An organic radical with 19 nuclei, in a field

An electron spin 1/2 has H = 400 Sᶻ + Σ A S·I (model values, MHz) with 6 × ¹⁹F (I = 1/2, A = 60), 3 × ²H (I = 1, A = 40), 6 × ¹H (I = 1/2, A = −24) and 4 × ¹⁹F (I = 1/2, A = −30). Bound the lowest energy E at M = Sᶻ + Σ Iᶻ = −9/2, 1/2 and 17/2.

Bounds are rounded outwards (lower ones down, upper ones up), and the pieces' minima and the coefficients in Hψ/ψ are rounded down. Gains and percentages come from the printed bounds.

A star of bonds has no sign problem, so by Perron–Frobenius each group's total spin K is maximal in the lowest state, K = (3, 3, 3, 2). Give each a piece A S·K + βSᶻ − μm, with m = Sᶻ + Kᶻ. These sum to H − μM if Σβ = 400 + 3μ, and then E ≥ μM + the sum of their minima. Their lower Breit–Rabi levels are −A/4 − μm − ½√(A²(K+½)² + 2Aβm + β²), or AK/2 ± β/2 − μm in the stretched states m = ±(K+½). With μ = 0, β = (240, 160, 0, 0) gives E ≥ −223.387 − 148.925 − 36.000 − 30.000 = −438.312 at every M.

Barta's bound is E ≥ min Hψ/ψ for any ψ > 0, with the off-diagonal elements made negative. View a group as 2K qubits with n up, and take ψ = Π zⁿ. To the diagonal energy, flip-flops add −Σ|A|z(2K − n)/2 with the electron up, and −Σ|A|n/(2z) with it down.

M = −9/2. The basis state Sᶻ = −1/2, Kᶻ = (3, −2, −3, −2) gives E ≤ −(400 + 60×3 − 40×2 + 24×3 + 30×2)/2 = −316. With μ = −19.8 the minima are:
  A = 60, β = 236, at m = 3/2: −15 + 29.7 − ½√(210² + 42480 + 236²) ≥ −173.898
  A = 40, β = 223, at m = −3/2: −10 − 29.7 − ½√(140² − 26760 + 223²) ≥ −142.862
  A = −24, β = −64.4, at m = −7/2 (stretched): −36 + 32.2 − 69.3 ≥ −73.100
  A = −30, β = −54, at m = −3/2: 7.5 − 29.7 − ½√(75² − 4860 + 54²) ≥ −52.536
So E ≥ −173.898 − 142.862 − 73.100 − 52.536 + 89.1 = −353.296. With z = (2, 0.8, 0.21, 0.37), Hψ/ψ is at least:
  electron up, Σn = 6: −377.32 + 90n₁ + 36n₂ − 9.48n₃ − 9.45n₄, least at (0, 0, 6, 0): −434.2
  electron down, Σn = 7: −116 − 45n₁ − 45n₂ − 45.143n₃ − 25.541n₄, least at (1, 0, 6, 0): −431.858
So E ≥ −434.2 by Barta. Diagonalizing 187 states certifies [−343.391, −343.390], with ⟨Kᶻ⟩ ≈ (1.52, −0.69, −2.94, −1.95).

M = 1/2. The basis state Sᶻ = −1/2, Kᶻ = (3, 3, −3, −2) gives E ≤ −(400 + 60×3 + 40×3 + 24×3 + 30×2)/2 = −416. With μ = −12.8 the minima are:
  A = 60, β = 268, at m = 5/2: −15 + 32 − ½√(210² + 80400 + 268²) ≥ −204.543
  A = 40, β = 184, at m = 3/2: −10 + 19.2 − ½√(140² + 22080 + 184²) ≥ −128.220
  A = −24, β = −50, at m = −5/2: 6 − 32 − ½√(84² − 6000 + 50²) ≥ −55.817
  A = −30, β = −40.4, at m = −5/2 (stretched): −30 + 20.2 − 32 ≥ −41.800
So E ≥ −204.543 − 128.220 − 55.817 − 41.800 − 6.4 = −436.78. With z = (2, 2.1, 1, 1), Hψ/ψ is at least:
  electron up, Σn = 11: −628 + 90n₁ + 62n₂, least at (0, 1, 6, 4): −566
  electron down, Σn = 12: −116 − 45n₁ − 29.524n₂, least at (6, 6, 0, 0): −563.144
So E ≥ −566 by Barta. Diagonalizing 345 states certifies [−426.2973, −426.2972], with ⟨Kᶻ⟩ ≈ (2.98, 2.98, −2.99, −1.99).

M = 17/2. The basis state Sᶻ = −1/2, Kᶻ = (3, 3, 3, 0) gives E ≤ −(400 + 60×3 + 40×3 − 24×3)/2 = −314. With μ = 14.7 the minima are:
  A = 60, β = 91.1, at m = 5/2: −15 − 36.75 − ½√(210² + 27330 + 91.1²) ≥ −192.932
  A = 40, β = 60, at m = 5/2: −10 − 36.75 − ½√(140² + 12000 + 60²) ≥ −140.559
  A = −24, β = 158, at m = 5/2: 6 − 36.75 − ½√(84² − 18960 + 158²) ≥ −87.891
  A = −30, β = 135, at m = 1/2: 7.5 − 7.35 − ½√(75² − 4050 + 135²) ≥ −70.207
So E ≥ −192.932 − 140.559 − 87.891 − 70.207 + 124.95 = −366.639. With z = (6.17, 9.75, 18.9, 15.3), Hψ/ψ is at least:
  electron up, Σn = 19: −4443.4 + 215.1n₁ + 215n₂ + 214.8n₃ + 214.5n₄, least at (3, 6, 6, 4): −361.3
  electron down, Σn = 20: −116 − 34.863n₁ − 22.052n₂ + 11.365n₃ + 14.019n₄, least at (6, 6, 6, 2): −361.262
So E ≥ −361.3 by Barta. Diagonalizing 30 states certifies [−332.803, −332.802], with ⟨Kᶻ⟩ ≈ (2.95, 2.96, 2.52, 0.53).

Each bound's distance from the upper end of E's enclosure, relative to that end's gain below the basis state. The last two bounds optimize a log ψ that is quadratic in the n's:
M | gain | pieces | Barta | quadratic, lower | quadratic, upper
−9/2 | 27.39 | 36% | 332% | −345.20 (6.6%) | −343.352 (0.14%)
1/2 | 10.2972 | 102% | 1357% | −428.91 (25%) | −426.2951 (0.020%)
17/2 | 18.802 | 180% | 152% | −335.01 (12%) | −332.744 (0.31%)